A one-dimensional cluster A₂BC with contact forces

The real line holds two bosons A of mass 5, one particle B of mass 2 and one particle C of mass 2. H = Σpᵢ²/2mᵢ + Σgᵢⱼδ(xᵢ − xⱼ) over six pairs (ħ = 1), where g(AA) = −4, g(AB) = −1, g(AC) = −4 and g(BC) = −1. Is A₂BC stable, and where is the bottom E of its spectrum?

Decimal bounds, including those on the margin of stability, are rounded outwards (lower ones down, upper ones up). Percentages come from the printed bounds.

A pair of reduced mass μ has the cusp exp(−κ|x|), with κ = −μg: κ(AA) = 4 × 5/2 = 10, κ(AB) = 1 × 10/7 = 10/7, κ(AC) = 4 × 10/7 = 40/7 and κ(BC) = 1 × 1 = 1. So A₂ is bound at −½ × 10 × 4 = −20, AB is bound at −½ × 10/7 × 1 = −5/7, AC is bound at −½ × 40/7 × 4 = −80/7 and BC is bound at −½ × 1 × 1 = −1/2.

Hall–Post: the internal kinetic energy is the sum of the pairs' relative ones with weights (mᵢ + mⱼ)/14, and each weight divides that pair's energy. That gives E ≥ −20/(5/7) − 2 × (5/7)/(1/2) − 2 × (80/7)/(1/2) − (1/2)/(2/7) = −2193/28 ≥ −78.3215.

Barta: E is at least the least Hψ/ψ of any positive ψ. The product ψ of the six cusps cancels every δ, and decays in each gap at the rate a = Σκ of the pairs spanning it. With vᵢ = −∂ᵢ ln ψ/mᵢ, the six orderings up to reflection have
ordering | a | v | Hψ/ψ = −Σ½mv² | probability
AABC | 120/7, 100/7, 87/7 | −24/7, 4/7, 13/14, 87/14 | −1440/49 − 40/49 − 169/196 − 7569/196 = −6829/98 | 0.0861
AACB | 120/7, 100/7, 27/7 | −24/7, 4/7, 73/14, 27/14 | −1440/49 − 40/49 − 5329/196 − 729/196 = −5989/98 | 0.2774
ABAC | 120/7, 127/7, 87/7 | −24/7, −1/2, 8/7, 87/14 | −1440/49 − 1/4 − 160/49 − 7569/196 = −7009/98 | 0.0678
ABCA | 120/7, 127/7, 120/7 | −24/7, −1/2, 1/2, 24/7 | −1440/49 − 1/4 − 1/4 − 1440/49 = −5809/98 | 0.0491
ACAB | 120/7, 127/7, 27/7 | −24/7, −1/2, 20/7, 27/14 | −1440/49 − 1/4 − 1000/49 − 729/196 = −5269/98 | 0.2184
BAAC | 27/7, 127/7, 87/7 | −27/14, −20/7, 8/7, 87/14 | −729/196 − 1000/49 − 160/49 − 7569/196 = −6469/98 | 0.3012
The least value, in ABAC, proves E ≥ −7009/98 ≥ −71.5205. The probabilities go as 1/Πa, and averaging with their unrounded values gives E ≤ −62.3361.

The v need not be a gradient. Squaring ∂ᵢ + mᵢvᵢ proves E ≥ −max Σ½mv² whenever the separation speeds of two neighbours, before and after their exchange, add up to at least −2g: 8 for AA, 2 for AB, 8 for AC and 2 for BC. The optimum rounds to this, with v reversed and negated in mirror images.
ordering | v | Σ½mv²
AABC | −3.34, 0.66, 0.96, 5.72 | 62.618
AACB | −3.49, 0.51, 5.1, 2.34 | 62.5861
ABAC | −3.21, −0.58, 1.12, 5.78 | 62.64105
ABCA | −3.42, −0.73, 0.27, 3.61 | 62.42705
ACAB | −3.73, −0.42, 2.99, 2.3 | 62.5989
BAAC | −2.13, −2.76, 1.24, 5.93 | 62.5898
In BAAC, for instance, BA has −0.63 + 2.63 = 2 with ABAC, AA has 2 × 4 = 8 and AC has 4.69 + 3.31 = 8 with BACA. Hence E ≥ −62.64105.

For an upper bound, let the rate in a gap depend freely on the two groups that it separates: a = 17.5 for A–ABC, 4.4 for B–A₂C, 12 for C–A₂B, 14.5 for A₂–BC and 18.4 for AB–AC.
ordering | probability | v | Σ½mv² | contacts Σga
AABC | 0.0967 | −3.5, 0.6, 1.25, 6 | 69.09 | −70 − 14.5 − 12 = −96.5
AACB | 0.2638 | −3.5, 0.6, 5.05, 2.2 | 61.87 | −70 − 58 − 4.4 = −132.4
ABAC | 0.0762 | −3.5, −0.45, 1.28, 6 | 70.92 | −17.5 − 18.4 − 48 = −83.9
ABCA | 0.0523 | −3.5, −0.45, 0.45, 3.5 | 61.66 | −17.5 − 18.4 − 70 = −105.9
ACAB | 0.2079 | −3.5, −0.45, 2.8, 2.2 | 55.27 | −70 − 73.6 − 4.4 = −148
BAAC | 0.3031 | −2.2, −2.8, 1.28, 6 | 64.54 | −4.4 − 73.6 − 48 = −126
The unrounded entries give E ≤ −62.4668, and sums of 3, 8 and 24 such functions, with identical particles told apart and then symmetrized, give −62.4833, −62.4994 and −62.5071 (0.98 s).

Against E ≤ −62.5071, relative gaps are 25% for Hall–Post, 14% for Barta and 0.13% for the unrounded v, whose bound is −62.5893 (20 ms). Uncertified, the optimum's multipliers (and the trial state) give probability 0.308 (0.305) to BAAC, 0.257 (0.261) to AACB and 0.196 (0.204) to ACAB, the trial state's three likeliest orderings, while ⟨δ⟩ is 11.80 (11.85) for AA, 3.62 (3.63) for AB, 8.42 (8.38) for AC and 3.38 (3.31) for BC.

The same bound on the fragments gives thresholds of at least −56.6688 for B + A₂C, at least −22.8849 for C + A₂B, −41/2 for A₂ + BC, at least −13.9171 for A + ABC and −85/7 for AB + AC. So A₂BC is stable, by at least 5.8383, or about 9.3% of |E|.